Completing the square for He₄H⁸⁺ as a piece of the body-centred cubic lattice

Nuclei 1–5, of charges 2, 2, 1, 2, 2, are fixed at (0,0,1), (1,1,0), (2,2,1), (3,3,2) and (4,4,1), in units of 0.6/√3. An electron in ℝ³, at distances r₁, …, r₅ from them, has H = −½Δ − 2/r₁ − 2/r₂ − 1/r₃ − 2/r₄ − 2/r₅ in atomic units. We bound its ground energy E from below by an inequality that holds point by point.

Bounds are rounded outwards (lower ones down, upper ones up), and the proved floor on W also leaves a small margin. Gaps, and the percentages of them closed, come from the printed numbers.

For any real vector field F, ‖∇ψ + Fψ‖² ≥ 0 shows that E is at least the infimum of W = V + ½div F − ½|F|², V being H's potential. With unit vectors uᵢ pointing away from the nuclei, div uᵢ = 2/rᵢ. So F = 2u₁ + 2u₂ + u₃ + 2u₄ + 2u₅ cancels V exactly, but reaches |F| = 9 far away and proves only E ≥ −40.5.

The point group C₂h makes the sites within {1,5} and {2,4} equivalent. The distances are
site | to 1 | to 2 | to 3 | to 4 | to 5
1 | 0 | 0.6 | 0.980 | 1.51 | 1.96
2 | 0.6 | 0 | 0.6 | 1.2 | 1.51
3 | 0.980 | 0.6 | 0 | 0.6 | 0.980

Keep those cusps but let F = Σ fᵢuᵢ weaken with tᵢ = rᵢ/(rᵢ + 0.8). Then V + ½div F = Σ [(fᵢ − Zᵢ)/rᵢ + ½uᵢ·∇fᵢ], Zᵢ being the charges. Tuning the coefficients, and then searching among round ones nearby, gives
f₁ = 2 − 2.5t₁ − 5t₁² + 1.5t₁t₂ + t₁t₄,
f₂ = 2 − 3t₂ − t₂² + 4.5t₂t₁ + 0.5t₂t₃ + 2t₂t₄ + 2t₂t₅,
f₃ = 1 − 4t₃ − 2.5t₃² + t₃(t₁+t₅),
and the others by symmetry. Far away every t is 1, so Σ fᵢ = 2×(−3) + 2×7 + (−3.5) = 4.5 and W = −10.125. At some nearer points, in floating point, with W from the two rounded columns before it:
point | all tᵢ | all fᵢ | V + ½div F | ½F² | W
midway 1–2 | 0.27 0.27 0.49 0.62 0.68 | 1.23 2.22 −1.07 2.49 −1.21 | −8.767 | 0.367 | −9.134
midway 2–3 | 0.49 0.27 0.27 0.53 0.61 | 0.06 2.36 0.02 2.45 −0.71 | −9.287 | 0.228 | −9.515
midway 1–3 | 0.38 0.30 0.38 0.57 0.65 | 0.72 2.31 −0.49 2.51 −0.97 | −9.230 | 1.102 | −10.332
midway 1–4 | 0.49 0.42 0.27 0.49 0.61 | 0.15 2.46 0.02 2.58 −0.67 | −9.047 | 1.481 | −10.528
0.8 beyond 1, seen from the centroid | 0.50 0.63 0.69 0.74 0.78 | 0.34 3.25 −2.07 3.74 −1.60 | −3.439 | 6.200 | −9.639
At a nucleus W stays finite, but can depend on the direction of approach: −9.86 ± 0.49 at 1, −9.53 ± 1.20 at 2 and −10.75 at 3. The lowest value that a search finds is −10.876, at the distances 0.62, 0.46, 0.66, 1.2, 1.6 from the nuclei. Points prove nothing between them, so interval arithmetic covers space, up to symmetry, with about 100000 boxes, and proves W ≥ −10.89 in all of them and beyond. Hence E ≥ −10.89.

W is concave in the coefficients, so tuning them is a convex problem. The proved floors below come from unrounded coefficients, tuned with a penalty on their size and a margin far away to spare boxes; the last column is the optimum without those, on sample points and uncertified. If ten million boxes give no proof, the penalty is raised, and the table counts only the last try. Gaps are measured from the top of −10.332 ≤ E ≤ −10.319, which 14 Sturmian shells give in 1.6 s.
terms in fᵢ | coefficients | E ≥ | gap/(−E) | boxes | time | optimum
tᵢ | 3 | −14.2 | 38% | 10000 | 0.5 s | −14.1
up to tᵢ² | 6 | −12.1 | 17% | 100000 | 0.7 s | −12.0
up to tᵢ⁴ | 12 | −11.8 | 14% | 100000 | 0.8 s | −11.6
up to tᵢ², tᵢtⱼ | 16 | −10.53 | 2.0% | 8000000 | 44 s | −10.50
up to tᵢ³, tᵢtⱼ | 19 | −10.5 | 1.8% | 4000000 | 24 s | −10.47
up to tᵢ⁴, tᵢtⱼ, tᵢ²tⱼ, tᵢtⱼ² | 42 | −10.47 | 1.5% | 3000000 | 18 s | −10.37

From the optimum −12.0, two more powers of tᵢ close 24% of the gap, and the products tᵢtⱼ instead close 89%. Leaving out one product and its symmetric partners lowers the optimum −10.50 to −10.73 for t₁t₂ (0.6 apart), −10.66 for t₁t₄ (1.51 apart), −10.64 for t₂t₃ (0.6 apart) and −10.62 for t₂t₄ (1.2 apart), but widens the fourth row's optimal gap by under a fifth for t₁t₃ (0.980 apart) or t₁t₅ (1.96 apart).